A Robin wall in a quadratic-plus-cubic potential

(a) A particle on x > 0, with ψ′(0) = −(1/2)ψ(0), has H = −d²/dx² + V with V = x³/4 + 9x² (ħ²/2m = 1). Enclose its lowest energy E₀.
(b) As in (a), with V = 9x³ + 9x².

Bounds are rounded outwards (lower ones down, upper ones up). Gaps and percentages come from the rounded numbers as printed.

(a) The energy is ∫(ψ′² + Vψ²) − (1/2)ψ(0)². Completing the square with any W gives ∫((ψ′ + Wψ)² + Uψ²), with U = V + W′ − W², plus a boundary term. The boundary term is (W(0) − 1/2)ψ(0)², so W(0) = 1/2 gives E₀ ≥ inf U.

For W = 1/2, U = x³/4 + 9x² − 1/4, and
  U + 1/4 = x³/4 + 9x² ≥ 0
so E₀ ≥ −1/4 = −0.25.

With W = 1/2 + ax, inf U is largest near a = 2.41. For W = 1/2 + 5x/2, U = x³/4 + 9x² + 5/2 − (25x²/4 + 5x/2 + 1/4), and
  U − 17/10 = x³/4 + 11x²/4 − 5x/2 + 11/20 = (x − 2/5)²(x/4 + 8/5) + (27/20)(x − 7/15)² ≥ 0
so E₀ ≥ 17/10 = 1.7.

Upper bound. In this form of the energy a trial state needs no condition at 0. Take ψ = (1 + 3x)φ with φ = e^(−3x), so that ψ′/φ = −9x. Averaging over the normalized φ², ⟨xⁿ⁺¹⟩/⟨xⁿ⟩ = (n + 1)/6, so ⟨x⟩ = 1/6, ⟨x²⟩ = 1/18, ⟨x³⟩ = 1/36, ⟨x⁴⟩ = 1/54 and ⟨x⁵⟩ = 5/324. Then
  norm = ⟨9x² + 6x + 1⟩ = 1/2 + 1 + 1 = 5/2
  kinetic = ⟨81x²⟩ = 9/2
  potential = ⟨9x⁵/4 + 165x⁴/2 + 217x³/4 + 9x²⟩ = 5/144 + 55/36 + 217/144 + 1/2 = 257/72
Also ψ(0)²/∫φ² = 6, so E₀ ≤ (9/2 + 257/72 − 3)/(5/2) = 73/36 < 2.028.

Take ψ = (1 + 4x + 9x²)φ with φ = e^(−9x/2), so that ψ′/φ = −81x²/2 − 1/2. Averaging over the normalized φ², ⟨xⁿ⁺¹⟩/⟨xⁿ⟩ = (n + 1)/9, so ⟨x⟩ = 1/9, ⟨x²⟩ = 2/81, ⟨x³⟩ = 2/243, ⟨x⁴⟩ = 8/2187, ⟨x⁵⟩ = 40/19683, ⟨x⁶⟩ = 80/59049 and ⟨x⁷⟩ = 560/531441. Then
  norm = ⟨81x⁴ + 72x³ + 34x² + 8x + 1⟩ = 8/27 + 16/27 + 68/81 + 8/9 + 1 = 293/81
  kinetic = ⟨6561x⁴/4 + 81x²/2 + 1/4⟩ = 6 + 1 + 1/4 = 29/4
  potential = ⟨81x⁷/4 + 747x⁶ + 1313x⁵/2 + 308x⁴ + 289x³/4 + 9x²⟩ = 140/6561 + 6640/6561 + 26260/19683 + 2464/2187 + 289/486 + 2/9 = 169709/39366
Also ψ(0)²/∫φ² = 9, so E₀ ≤ (29/4 + 169709/39366 − 9/2)/(293/81) < 1.953.

So 1.700 ≤ E₀ ≤ 1.953, a gap of 12% of the height above the sum of min V and the bare contact level (2.18). Numerically (uncertified) E₀ ≈ 1.9257. On the same scale the lower bounds −0.250 and 1.700 miss it by 100% and 10%, and the upper bounds 2.028 and 1.953 by 4.7% and 1.3%.

(b) The boundary term is (W(0) − 1/2)ψ(0)², so W(0) = 1/2 gives E₀ ≥ inf U.

For W = 1/2, U = 9x³ + 9x² − 1/4, and
  U + 1/4 = 9x³ + 9x² ≥ 0
so E₀ ≥ −1/4 = −0.25.

With W = 1/2 + ax, inf U is largest near a = 3.00. For W = 1/2 + 3x, U = 9x³ + 9x² + 3 − (9x² + 3x + 1/4), and
  U − 25/12 = 9x³ − 3x + 2/3 = (x − 1/3)²(9x + 6) ≥ 0
so E₀ ≥ 25/12 > 2.083.

Upper bound. Take ψ = (1 + 7x/2)φ with φ = e^(−7x/2), so that ψ′/φ = −49x/4. Averaging over the normalized φ², ⟨xⁿ⁺¹⟩/⟨xⁿ⟩ = (n + 1)/7, so ⟨x⟩ = 1/7, ⟨x²⟩ = 2/49, ⟨x³⟩ = 6/343, ⟨x⁴⟩ = 24/2401 and ⟨x⁵⟩ = 120/16807. Then
  norm = ⟨49x²/4 + 7x + 1⟩ = 1/2 + 1 + 1 = 5/2
  kinetic = ⟨2401x²/16⟩ = 49/8
  potential = ⟨441x⁵/4 + 693x⁴/4 + 72x³ + 9x²⟩ = 270/343 + 594/343 + 432/343 + 18/49 = 1422/343
Also ψ(0)²/∫φ² = 7, so E₀ ≤ (49/8 + 1422/343 − 7/2)/(5/2) = 18579/6860 < 2.709.

Take ψ = (1 + 9x/2 + 25x²/2)φ with φ = e^(−5x), so that ψ′/φ = −125x²/2 + 5x/2 − 1/2. Averaging over the normalized φ², ⟨xⁿ⁺¹⟩/⟨xⁿ⟩ = (n + 1)/10, so ⟨x⟩ = 1/10, ⟨x²⟩ = 1/50, ⟨x³⟩ = 3/500, ⟨x⁴⟩ = 3/1250, ⟨x⁵⟩ = 3/2500, ⟨x⁶⟩ = 9/12500 and ⟨x⁷⟩ = 63/125000. Then
  norm = ⟨625x⁴/4 + 225x³/2 + 181x²/4 + 9x + 1⟩ = 3/8 + 27/40 + 181/200 + 9/10 + 1 = 771/200
  kinetic = ⟨15625x⁴/4 − 625x³/2 + 275x²/4 − 5x/2 + 1/4⟩ = 75/8 − 15/8 + 11/8 − 1/4 + 1/4 = 71/8
  potential = ⟨5625x⁷/4 + 9675x⁶/4 + 5679x⁵/4 + 1953x⁴/4 + 90x³ + 9x²⟩ = 567/800 + 3483/2000 + 17037/10000 + 5859/5000 + 27/50 + 9/50 = 24183/4000
Also ψ(0)²/∫φ² = 10, so E₀ ≤ (71/8 + 24183/4000 − 5)/(771/200) = 39683/15420 < 2.574.

So 2.083 ≤ E₀ ≤ 2.574, a gap of 18% of the height above the sum of min V and the bare contact level (2.77). Numerically (uncertified) E₀ ≈ 2.5210. On the same scale the lower bounds −0.250 and 2.083 miss it by 100% and 16%, and the upper bounds 2.709 and 2.574 by 6.8% and 1.9%.